SU(4) electrons at fillings 1/5, 2/3 and 7/3 of a Landau level that is 90% n = 1 and 10% n = 0, with Yukawa repulsion

Electrons with four degenerate flavours on the infinite plane are confined to a Landau level that is 90% n = 1 and 10% n = 0, with ν particles per flux quantum. Lengths are in magnetic lengths ℓ, and energies in e²/ℓ. The pair potential is v(r) = exp(−0.6r)/r, with transform v̂(k) = 2π/√(k² + 0.36). The level's form factor is F = 1 − (9/20)x, with x = k². We bound ε, the least interaction energy per particle less the uniform mean field, over all flavour states, in this projected model.

Bounds are rounded outwards: lower ones and their terms down, and upper ones (the trial states' energies) up. Gaps and percentages come from the printed numbers.

The guiding centres Rⱼ have a structure factor s = ⟨|Σⱼ exp(ik·Rⱼ)|²⟩/N ≥ 0, averaged over angles and without the mean density's peak. Write x = k² and [f] = ∫s f exp(−x/2) dx. A particle has on average aₘ = 2ν − 2(−1)ᵐ + [Lₘ] ≥ 0 partners of relative angular momentum m, with Laguerre's Lₘ(x). Swapping a pair's flavours gives −(−1)ᵐ, so the SU(4) generators' structure factor, also nonnegative, has moments [Lₘ]′ = 15/2 − (5/4)aₘ for even m and −15/2 + (3/4)aₘ for odd m. Pairs of holes can't be negative in number either, so aₘ ≥ 20 − 40/ν for odd m and 12 − 24/ν for even m. With U = (1 − (9/20)x)² v̂/(4π), ε = ε₀ + [U]/2, where ε₀ = −½∫U exp(−x/2) dx = −0.26566, rounded down. Since s ≥ 0, any W ≤ U has [W] ≤ [U], and any Y ≥ 0 has [Y] ≥ 0. A certificate is a W whose moment the constraints bound from below. Interval arithmetic proves each inequality for all x > 0.

ν = 1/5.
W = 0.16065L₀ + 0.057625L₁ + 0.095375L₂ + 0.017325L₃ = 0.330975 − 0.30035x + 0.14735x²/2 − 0.017325x³/6 ≤ U
Y = 0.0002L₀ − 0.0001L₁ + 0.0001L₂ − 0.0001L₃ = 0.0001 + 0.0002x − 0.0002x²/2 + 0.0001x³/6 ≥ 0

x | 0.5 | 1 | 1.8 | 4 | 7.6 | 10 | 15
U | 0.3238 | 0.1297 | 0.0123 | 0.1533 | 1.038 | 1.903 | 4.218
W | 0.1989 | 0.1014 | 0.0122 | 0.1236 | 1.036 | 1.807 | 2.657
Y | 0.0002 | 0.0002 | 0.0002 | 0.0004 | 0.0032 | 0.0088 | 0.0369

So [W] − [Y]′ = 0.3584 − 0.66195ν + 0.1609a₀ + 0.0577a₁ + 0.0955a₂ + 0.0174a₃, and ε ≥ −0.26566 + 0.11300 = −0.15266.

ν = 2/3.
W = 0.0591875L₀ + 0.06427L₂ + 0.0045L₃ = 0.1279575 − 0.14204x + 0.07777x²/2 − 0.0045x³/6 ≤ U
Y = 0.00001L₀ ≥ 0

x | 0.5 | 1 | 2 | 2.7 | 4 | 7 | 10 | 14.6
U | 0.3238 | 0.1297 | 0.0033 | 0.0132 | 0.1533 | 0.8519 | 1.903 | 4.011
W | 0.0666 | 0.0241 | −0.0066 | 0.0132 | 0.1340 | 0.7818 | 1.846 | 4.009
Y | 0.00001 | 0.00001 | 0.00001 | 0.00001 | 0.00001 | 0.00001 | 0.00001 | 0.00001

So [W] − [Y]′ = 0.23784 − 0.255915ν + 0.0592a₀ + 0.06427a₂ + 0.0045a₃, and ε ≥ −0.26566 + 0.03361 = −0.23205.

ν = 7/3. No short certificate was found that gains much.

Upper bounds come from Hartree–Fock states with full flavours and one partly filled. Uniform occupation f of a flavour gives its particles fε₀. Three crystals that converged poorly are left out.

State | ν = 1/5 | ν = 2/3 | ν = 7/3
uniform occupation | −0.0531 | −0.1771 | −0.2403
stripes | −0.1098 (period 5) | −0.2058 (period 4.6) | −0.2485 (period 4.6)
triangular Wigner crystal | −0.1288 | −0.2109 (of holes) | −0.2500
triangular crystal of 2-particle bubbles | – | −0.2039 (of holes) | −0.2480

Optimized lower bounds follow, first from the pair constraints up to a given m, and last with one group of them left out.

Constraints | ν = 1/5 | ν = 2/3 | ν = 7/3 | Time
s ≥ 0 alone | −0.2657 | −0.2657 | −0.2657 | –
m ≤ 1 | −0.2657 | −0.2657 | −0.2657 | 0.04 s
m ≤ 3 | −0.1507 | −0.2320 | −0.2657 | 0.05 s
m ≤ 5 | −0.1408 | −0.2320 | −0.2657 | 0.07 s
m ≤ 7 | −0.1395 | −0.2320 | −0.2657 | 0.1 s
m ≤ 11 | −0.1395 | −0.2319 | −0.2657 | 0.2 s
m ≤ 15 | −0.1394 | −0.2318 | −0.2657 | 0.2 s
m ≤ 19 | −0.1393 | −0.2318 | −0.2657 | 0.2 s
m ≤ 19 without aₘ ≥ 0 | −0.2657 | −0.2657 | −0.2657 | –
m ≤ 19 without the flavour channel | −0.1393 | −0.2318 | −0.2657 | –
m ≤ 19 without hole pairs | – | – | −0.2657 | –

With gaps relative to the best trial energy:
At ν = 1/5, −0.1393 ≤ ε ≤ −0.1288 (8.2%); at maximal polarization, the pair constraints of the one partly filled flavour give ε ≥ −0.1392.
At ν = 2/3, −0.2318 ≤ ε ≤ −0.2109 (9.9%); at maximal polarization, the pair constraints of the one partly filled flavour give ε ≥ −0.2249.
At ν = 7/3, −0.2657 ≤ ε ≤ −0.2500 (6.3%); at maximal polarization, the pair constraints of the one partly filled flavour give ε ≥ −0.2540.

The first amplitudes at the relaxations' optima are uncertified, and 0 means under 0.0005. They're left out for ν = 7/3.

m | 0 | 1 | 2 | 3 | 4 | 5 | 6 | 7
pseudopotential Vₘ | 0.292 | 0.149 | 0.168 | 0.0708 | 0.0415 | 0.0271 | 0.0188 | 0.0136
ν = 1/5: aₘ with pair constraints | 0 | 0 | 0 | 0 | 0 | 0 | 0 | 0
in the best trial state | 0 | 0.01 | 0 | 0.17 | 0 | 0.71 | 0 | 1.38
ν = 2/3: aₘ with pair constraints | 0 | 2.12 | 0 | 0 | 5.53 | 0 | 0 | 2.70
in the best trial state | 0 | 2.14 | 0 | 2.70 | 0 | 3.04 | 0 | 2.76